Building Bazley's bound for ¹A₁, ³A₁ and ³B₂ in two electrons on charges 3/2, 1, 1 and 1 (square, R = 2 bohr)

Two electrons move in the continuum around fixed point charges: X(1), X(2), X(3) and X(4) go round a square of side R, where R = 2. In atomic units Ĥ = h₁ + h₂ + 1/r₁₂, with h = −∇²/2 − (3/2)/r_X(1) − 1/r_X(2) − 1/r_X(3) − 1/r_X(4). Energies omit the Coulomb energy among the centres, 2·1/2 + 2·(3/2)/2 + 1/2.828 + (3/2)/2.828 ≈ 3.384. The point group is C2v, with X(1) at (0, 0, 1.26), X(2) at (0, 1.41, −0.16), X(3) at (0, 0, −1.57) and X(4) at (0, −1.41, −0.16). In each of the sectors ¹A₁ (totally symmetric), ³A₁ and ³B₂ (transforming like y), the levels are E₀ ≤ E₁ ≤ …, with each multiplet counted once. Which configurations carry the lower bound on E₀?

Bounds are rounded outwards (lower ones down, upper ones up). Gaps and percentages come from the printed numbers.

The states of h below −0.507 are counted by the eigenvalues above 1 of its Birman–Schwinger kernel. Expanding that in 1540 Sturmians, with a bound on the rest, shows that eigenvalue number 29 is at most 0.963, so there are only 28: 12×a₁ + 7×b₂ + 6×b₁ + 3×a₂. Gaussian orbitals |i⟩ approximate those, and 5×a₁ + 3×b₂ + b₁ + a₂ more, marked °, allow for correlation. Bounds on their residuals prove h ≥ Σ eᵢ|i⟩⟨i| − 0.507(1 − P), where P projects on all 38. These are the main ones used below, with their radius about the centre of charge, their mean inverse distance from each kind of centre (which shows where they sit) and their e:

orbital | √⟨r²⟩ | ⟨1/r_X(1)⟩ | ⟨1/r_X(2)⟩ | ⟨1/r_X(3)⟩ | e
1a₁ | 1.45 | 1.23 | 0.62 | 0.48 | −2.6041
2a₁ | 1.77 | 0.81 | 0.57 | 0.86 | −2.0480
1b₂ | 1.86 | 0.51 | 0.83 | 0.48 | −1.8712
3a₁ | 2.2 | 0.54 | 0.62 | 0.80 | −1.4230
4a₁ | 3.0 | 0.47 | 0.41 | 0.37 | −1.1780
2b₂ | 2.7 | 0.47 | 0.44 | 0.41 | −1.0943
6a₁ | 3.7 | 0.37 | 0.31 | 0.38 | −0.9262
3b₂ | 3.9 | 0.30 | 0.37 | 0.29 | −0.8879
9a₁ | 5.3 | 0.27 | 0.26 | 0.24 | −0.6647
7b₂ | 6.6 | 0.19 | 0.22 | 0.19 | −0.5249
13a₁° | 3.7 | 0.64 | 0.45 | 0.38 | −0.3293
10b₂° | 3.9 | 0.42 | 0.59 | 0.39 | −0.1472

Without repulsion a configuration has its bare energy, the sum of its e. A state with an electron outside P is only known to lie above −2.6041 − 0.507 = −3.1111, a ceiling on every bound from these orbitals. Bazley's projection restores part of the repulsion: by Cauchy–Schwarz, 1/r₁₂ is at least the operator that is (Q r₁₂ Q)⁻¹ on a set Q of configurations and 0 elsewhere, so that replacement lowers every level. A bound is set either by an eigenvalue of the matrix inside Q or by something left outside. Q starts from the lowest configuration. Each later step adds the lowest one outside if that holds the bound down, and otherwise the one that gains most at that step. The first few give a certificate: with their bare energies D on a diagonal and a rounded matrix M ≥ Q r₁₂ Q, completing squares in D + M⁻¹ − x leaves as many negative ones as there are eigenvalues below x. That is done with the exact M⁻¹ and shown rounded, without terms under 0.0005, and rounding M and x can leave it a little below the table's row for the same configurations. The conclusions use each table's last row, and not these short certificates.

¹A₁ has 17·18/2 (a₁⊗a₁) + 10·11/2 (b₂⊗b₂) + 7·8/2 (b₁⊗b₁) + 4·5/2 (a₂⊗a₂) = 246 configurations. From above, 256 correlated Gaussians give −4.5353, which leaves 0.6729 to recover from bare (1a₁)².

added to Q | its bare energy | bound set by | E₀ ≥ | recovered
(1a₁)² | −2.6041 − 2.6041 = −5.2082 | 1a₁ 2a₁ | −4.6521 | 82.6%
1a₁ 2a₁ | −2.6041 − 2.0480 = −4.6521 | Q's matrix | −4.6145 | 88.2%
1a₁ 4a₁ | −2.6041 − 1.1780 = −3.7821 | Q's matrix | −4.6012 | 90.2%
(2a₁)² | −2.0480 − 2.0480 = −4.0960 | Q's matrix | −4.5925 | 91.5%
(1b₂)² | −1.8712 − 1.8712 = −3.7424 | Q's matrix | −4.5865 | 92.4%
1a₁ 9a₁ | −2.6041 − 0.6647 = −3.2688 | Q's matrix | −4.5841 | 92.7%
1a₁ 13a₁° | −2.6041 − 0.3293 = −2.9334 | Q's matrix | −4.5807 | 93.3%
all 246 |  | Q's matrix | −4.5563 | 96.9%

For the first three, with x = −4.602:

rows of M | rows of M⁻¹, to four decimals | diagonal of D + M⁻¹ − x
1.680  −0.353  −0.393 | 0.6364  0.1103  0.0768 | 0.0302
−0.353  1.851  0.266 | 0.1103  0.5667  −0.0374 | 0.5166
−0.393  0.266  2.873 | 0.0768  −0.0374  0.3620 | 1.1819

The quadratic form is about 1.182(v₃ + 0.065v₁ − 0.032v₂)² + 0.515(v₂ + 0.219v₁)² + 0.0005v₁². Outside Q nothing is below (2a₁)² at −4.0960, so E₀ ≥ −4.602, against the table's −4.6012.

³A₁ has 17·16/2 (a₁⊗a₁) + 10·9/2 (b₂⊗b₂) + 7·6/2 (b₁⊗b₁) + 4·3/2 (a₂⊗a₂) = 208 configurations. From above, 256 correlated Gaussians give −4.2216, which leaves 0.4305 to recover from bare 1a₁ 2a₁.

added to Q | its bare energy | bound set by | E₀ ≥ | recovered
1a₁ 2a₁ | −2.6041 − 2.0480 = −4.6521 | Q's matrix | −4.2565 | 91.9%
2a₁ 4a₁ | −2.0480 − 1.1780 = −3.2260 | Q's matrix | −4.2495 | 93.5%
2a₁ 3a₁ | −2.0480 − 1.4230 = −3.4710 | Q's matrix | −4.2464 | 94.2%
1a₁ 6a₁ | −2.6041 − 0.9262 = −3.5303 | Q's matrix | −4.2442 | 94.8%
2a₁ 13a₁° | −2.0480 − 0.3293 = −2.3773 | Q's matrix | −4.2426 | 95.1%
2a₁ 9a₁ | −2.0480 − 0.6647 = −2.7127 | Q's matrix | −4.2403 | 95.7%
1b₂ 2b₂ | −1.8712 − 1.0943 = −2.9655 | Q's matrix | −4.2390 | 96.0%
all 208 |  | Q's matrix | −4.2270 | 98.7%

For the first three, with x = −4.249:

rows of M | rows of M⁻¹, to four decimals | diagonal of D + M⁻¹ − x
2.54  −0.43  −0.29 | 0.4071  0.0519  0.0403 | 0.0040
−0.43  3.32  0.07 | 0.0519  0.3080  −0.0023 | 1.3310
−0.29  0.07  2.84 | 0.0403  −0.0023  0.3563 | 1.1343

The quadratic form is about 1.331(v₂ + 0.039v₁ − 0.002v₃)² + 1.134(v₃ + 0.036v₁)² + 0.0005v₁². Outside Q nothing is below 1a₁ 3a₁ at −4.0271, so E₀ ≥ −4.249, against the table's −4.2464.

³B₂ has 17·10 (a₁⊗b₂) + 7·4 (b₁⊗a₂) = 198 configurations. From above, 256 correlated Gaussians give −4.0322, which leaves 0.4431 to recover from bare 1a₁ 1b₂.

added to Q | its bare energy | bound set by | E₀ ≥ | recovered
1a₁ 1b₂ | −2.6041 − 1.8712 = −4.4753 | Q's matrix | −4.0693 | 91.6%
1b₂ 4a₁ | −1.8712 − 1.1780 = −3.0492 | Q's matrix | −4.0618 | 93.3%
1a₁ 3b₂ | −2.6041 − 0.8879 = −3.4920 | Q's matrix | −4.0582 | 94.1%
2a₁ 2b₂ | −2.0480 − 1.0943 = −3.1423 | Q's matrix | −4.0560 | 94.6%
1a₁ 10b₂° | −2.6041 − 0.1472 = −2.7513 | Q's matrix | −4.0541 | 95.1%
1a₁ 7b₂ | −2.6041 − 0.5249 = −3.1290 | Q's matrix | −4.0523 | 95.5%
1b₂ 3a₁ | −1.8712 − 1.4230 = −3.2942 | Q's matrix | −4.0505 | 95.9%
all 198 |  | Q's matrix | −4.0376 | 98.8%

For the first three, with x = −4.061:

rows of M | rows of M⁻¹, to four decimals | diagonal of D + M⁻¹ − x
2.47  −0.44  −0.37 | 0.4194  0.0515  0.0357 | 0.0051
−0.44  3.39  0.28 | 0.0515  0.3030  −0.0167 | 1.3148
−0.37  0.28  3.94 | 0.0357  −0.0167  0.2583 | 0.8273

The quadratic form is about 1.315(v₂ + 0.039v₁ − 0.013v₃)² + 0.827(v₃ + 0.044v₁)² + 0.0015v₁². Outside Q nothing is below 2a₁ 1b₂ at −3.9192, so E₀ ≥ −4.061, against the table's −4.0582.

Taking out of the full Q every configuration with an orbital of one symmetry lowers the bounds by:

orbitals | ¹A₁ | ³A₁ | ³B₂
a₁ | 0.6519 (to bare (1a₁)²) | 0.4251 (to bare 1a₁ 2a₁) | 0.4377 (to bare 1a₁ 1b₂)
b₂ | 0.0118 | 0.0029 | 0.4377 (to bare 1a₁ 1b₂)
b₁ | 0.0040 | 0.0010 | 0.0012
a₂ | 0.0003 | under 0.0001 | 0.0012

The full bounds took 20 s. In the vector that attains each (uncertified), the slack comes from the projected repulsion and from replacing h by e. Those two parts reach from the unrounded bound up to that vector's own true energy, and so need not add up to the gap to the Gaussians' upper bound. That gap is also given relative to the ionization energy (the ion's ground energy, from a separate trial function, less this level's upper bound: −2.603 + 4.535 = 1.932 for ¹A₁, −2.603 + 4.221 = 1.618 for ³A₁, −2.603 + 4.032 = 1.429 for ³B₂).

sector | leading weights | true − projected repulsion | ⟨h₁ + h₂⟩ − bare | gap
¹A₁ | (1a₁)² 0.911, 1a₁ 2a₁ 0.058, (2a₁)² 0.013 | 0.6014 − 0.5769 = 0.0245 | 0.0022 | 0.0210 (1.1%)
³A₁ | 1a₁ 2a₁ 0.986, 1a₁ 3a₁ 0.0041, 2a₁ 4a₁ 0.0023 | 0.4138 − 0.4104 = 0.0034 | 0.0025 | 0.0054 (0.33%)
³B₂ | 1a₁ 1b₂ 0.987, 1a₁ 3b₂ 0.0036, 1b₂ 4a₁ 0.0025 | 0.4263 − 0.4222 = 0.0041 | 0.0018 | 0.0054 (0.38%)